Squares of spin sums for a Heisenberg magnet on a triangular prism

Site i has spin sᵢ and spin vector Sᵢ (ħ = 1). Enclose the lowest eigenvalue E₀ of
  (a) H = S₁·S₂ + S₁·S₃ + S₁·S₄ + S₂·S₃ + S₂·S₅ + S₃·S₆ + S₄·S₅ + S₄·S₆ + S₅·S₆, with all spins 2
  (b) H = S₁·S₂ + S₁·S₃ + S₁·S₄ + S₂·S₃ + S₂·S₅ + S₃·S₆ + S₄·S₅ + S₄·S₆ + S₅·S₆, with all spins 1

(a) Each Sᵢ² is a number, so any diagonal may be added to the matrix of couplings. The diagonal (2, 2, 2, 2, 2, 2) makes it positive semidefinite:
  2H + 2S₁² + 2S₂² + 2S₃² + 2S₄² + 2S₅² + 2S₆² = (1/2)(2S₁ + S₂ + S₃ + S₄)² + (1/2)(S₂ + S₄ + 2S₅ + S₆)² + (1/4)(2S₂ + S₃ − 2S₄ − S₆)² + (5/4)(S₃ + S₆)².
So E₀ ≥ −[2·6 + 2·6 + 2·6 + 2·6 + 2·6 + 2·6]/2 = −36. Not every square can vanish:
  (2S₁ + S₂ + S₃ + S₄)² ≥ 4. With A = S₁ and B = S₂ + S₃ + S₄ it equals 2(A + B)² + 2A² − B², which is least when A + B, A and B have the spins 1, 2 and 3.
  (S₂ + S₄ + 2S₅ + S₆)² ≥ 4. With A = S₂ + S₄ + S₆ and B = S₅ it equals 2(A + B)² − A² + 2B², which is least when the spins are 1, 3 and 2.
This adds [(1/2)·4 + (1/2)·4]/2, and E₀ ≥ −34.

For an upper bound, take coherent spins in a plane, with sites 1 to 6 at 0°, 120°, 240°, 180°, 300°, 60°. Each bond gives its coupling times sᵢsⱼ times a cosine. Leaving out any zeros, ⟨H⟩ = 4·(−1/2) + 4·(−1/2) + 4·(−1) + 4·(−1/2) + 4·(−1) + 4·(−1) + 4·(−1/2) + 4·(−1/2) + 4·(−1/2) = −24. For classical vectors of lengths sᵢ the same identity gives H ≥ −24, so this is a classical ground state.

To do better, take the state with
  S₂ + S₄ (spin 4) and S₁ + S₅ (spin 4) coupled to spin 0, with scalar product −20
  the singlet S₃·S₆ = −6
In a group of sites at its largest spin p, Sᵢ acts as sᵢ/p times the group's spin, and an inner bond gives sᵢsⱼ. A bond between separate factors of the state gives ⟨Sᵢᶻ⟩⟨Sⱼᶻ⟩. This gives ⟨H⟩ = −5 − 5 − 5 − 6 − 5 = −26.

Hence −34 ≤ E₀ ≤ −26, a gap of 31% of the trial energy's depth below the spectrum's mean (at 0). Numerically (uncertified) E₀ ≈ −30.1233, so the upper bound has 52% of the slack.

(b) The diagonal (2, 2, 2, 2, 2, 2) makes the couplings positive semidefinite:
  2H + 2S₁² + 2S₂² + 2S₃² + 2S₄² + 2S₅² + 2S₆² = (1/2)(2S₁ + S₂ + S₃ + S₄)² + (1/2)(S₂ + S₄ + 2S₅ + S₆)² + (1/4)(2S₂ + S₃ − 2S₄ − S₆)² + (5/4)(S₃ + S₆)².
So E₀ ≥ −[2·2 + 2·2 + 2·2 + 2·2 + 2·2 + 2·2]/2 = −12. Also
  (2S₁ + S₂ + S₃ + S₄)² ≥ 2. With A = S₁ and B = S₂ + S₃ + S₄ it equals 2(A + B)² + 2A² − B², which is least when the spins are 0, 1 and 1.
  (S₂ + S₄ + 2S₅ + S₆)² ≥ 2. With A = S₂ + S₄ + S₆ and B = S₅ it equals 2(A + B)² − A² + 2B², which is least when the spins are 0, 1 and 1.
This adds [(1/2)·2 + (1/2)·2]/2, and E₀ ≥ −11.

For an upper bound, take coherent spins in a plane, with sites 1 to 6 at 0°, 120°, 240°, 180°, 300°, 60°. Then ⟨H⟩ = −1/2 − 1/2 − 1 − 1/2 − 1 − 1 − 1/2 − 1/2 − 1/2 = −6. For classical vectors the same identity gives H ≥ −6, so this is a classical ground state.

To do better, take the state with
  S₂ + S₄ (spin 2) and S₁ + S₅ (spin 2) coupled to spin 0, with scalar product −6
  the singlet S₃·S₆ = −2
This gives ⟨H⟩ = −3/2 − 3/2 − 3/2 − 2 − 3/2 = −8.

Hence −11 ≤ E₀ ≤ −8, a gap of 38% of the trial energy's depth below the spectrum's mean (at 0). Numerically E₀ ≈ −9.0846, so the lower bound has 64% of the slack.